Stark shift of 1-bromo-2-methylpropene at 15 kV/cm

Treat 1-bromo-2-methylpropene (SMILES CC(C)=CBr) as a rigid rotor with principal axes a, b and c, ignoring nuclear spin. Its calculated dipole (B3LYP/def2-SVPD) is 2.11 D along the a axis and 0.08 D along the b axis. With no angular momentum about the field, a state is a function of the field's direction n = (x, y, z) in the frame (a, b, c). In GHz, with its rounded rotational constants, a coupling of 0.5034 per D·kV/cm and L = −i n×∇ on the unit sphere,

H = 8.35 L_x² + 1.45 L_y² + 1.25 L_z² − 15.9x − 0.6y.

Bound its lowest eigenvalue E, and how well 15 kV/cm orients the dipole. All claims are about this model, not about experiment.

Bounds, including derived ones and any figure marked "at least", are rounded outwards (lower ones down, upper ones up), and the field term's minimum is rounded down. Gaps and percentages come from the printed bounds.

The field term alone gives E ≥ −15.9114. To use the kinetic energy, take Barta's bound E ≥ min Hψ/ψ with ψ = exp(k·n). The linear part of this local energy is (2.7k_x − 15.9)x + (9.6k_y − 0.6)y, when k_z = 0, and the rest is −8.35(n×k)_x² − 1.45(n×k)_y² − 1.25(n×k)_z². Cancelling the linear part, with k ≈ (5.89, 0.0625, 0), proves E ≥ −50.4, worse than before. The better choice k = (2.1, 0.04, 0) has

Hψ/ψ ≈ −10.23x − 0.216y − 0.002x² + 0.21xy − 5.5125y² − 6.4079z².

Add 6.408(x² + y² + z² − 1), which is zero, and complete the squares:

6.406(x + 0.01639y − 0.7985)² + 0.8938(y − 0.02703)² + 0.00014z² − 10.4928.

Done in exact fractions, this gives E ≥ −10.493.

From above, k = (2.4, 0.04, 0) has |⟨n⟩| = coth 2|k| − 1/(2|k|) = 0.7918309, with |k| = 2.400333, and energy (0.7918309/2.400333)(1.35·2.4² + 4.8·0.04² − 15.9·2.4 − 0.6·0.04). Hence E ≤ −10.028.

For a convergent ladder, keep the spherical harmonics up to J, and within the rest replace the field term by its minimum, about −15.9114. That lowers H and leaves only shell J + 1 coupled; higher shells lie above 1.25(J + 2)(J + 3) − 15.9114. At J = 0 the coupled levels solve E = −15.9²/[3(−13.21 − E)] − 0.6²/[3(−6.31 − E)], the rest of shell 1 lies at −6.11, and the bound is the least of all these.

J | lower | Ritz (upper) | gap/|E| | time
0 | −18 | 0 | 179% | 5 ms
1 | −14.1 | −7.9 | 62% | 5 ms
2 | −10.59 | −9.74 | 8.5% | 5 ms
3 | −10.068 | −10.025 | 0.43% | 5 ms
4 | −10.0493 | −10.0480 | 0.013% | 6 ms
5 | −10.048897 | −10.048873 | 0.00024% | 7 ms
6 | −10.048892 | −10.048891 | 1.0×10⁻⁵% | 10 ms

So the exponentials miss E by 4.4% from below and 0.21% from above, and the ladder passes them at J = 3 and J = 4. Second-order perturbation theory, −(15.9²/2.7 + 0.6²/9.6)/3 = −31.2, is too low by at least 21. Harmonic libration about the field, with quanta 6.307 and 6.816, gives half their sum less 15.9114, or −9.35, too high by at least 0.69. Taken alone, the dipole along a gives [−10.045, −10.044] and the dipole along b gives [−0.012491, −0.012490]; their sum is too low by at least 0.0075.

E is concave in the field, and its slope against the relative field is −√(15.9² + 0.6²)⟨cos⟩, for the angle between dipole and field. At 14.85 and 15.15 kV/cm it is at least −9.9228 and −10.17516, against at most −10.04889 midway. So (−9.9228 + 10.04889)/0.01 ≤ √(15.9² + 0.6²)⟨cos⟩ ≤ (−10.04889 + 10.17516)/0.01, and for 1-bromo-2-methylpropene ⟨cos⟩ lies in [0.7924, 0.7936]. The last Ritz state has ⟨n⟩ = (0.793, 0.015, 0), uncertified, for a dipole along (0.999, 0.038, 0). The next eigenvalue of this H, 2.7 above E without a field, lies in [1.468263, 1.468288] by the last row's matrices, which is 11.5171 to 11.5172 above it.

Gaps and ratios use the printed bounds unless stated. Intermediate decimals and uncertified values are each rounded from full precision. The comparisons with E use the table's best bounds, which are tighter than the worked exponentials'.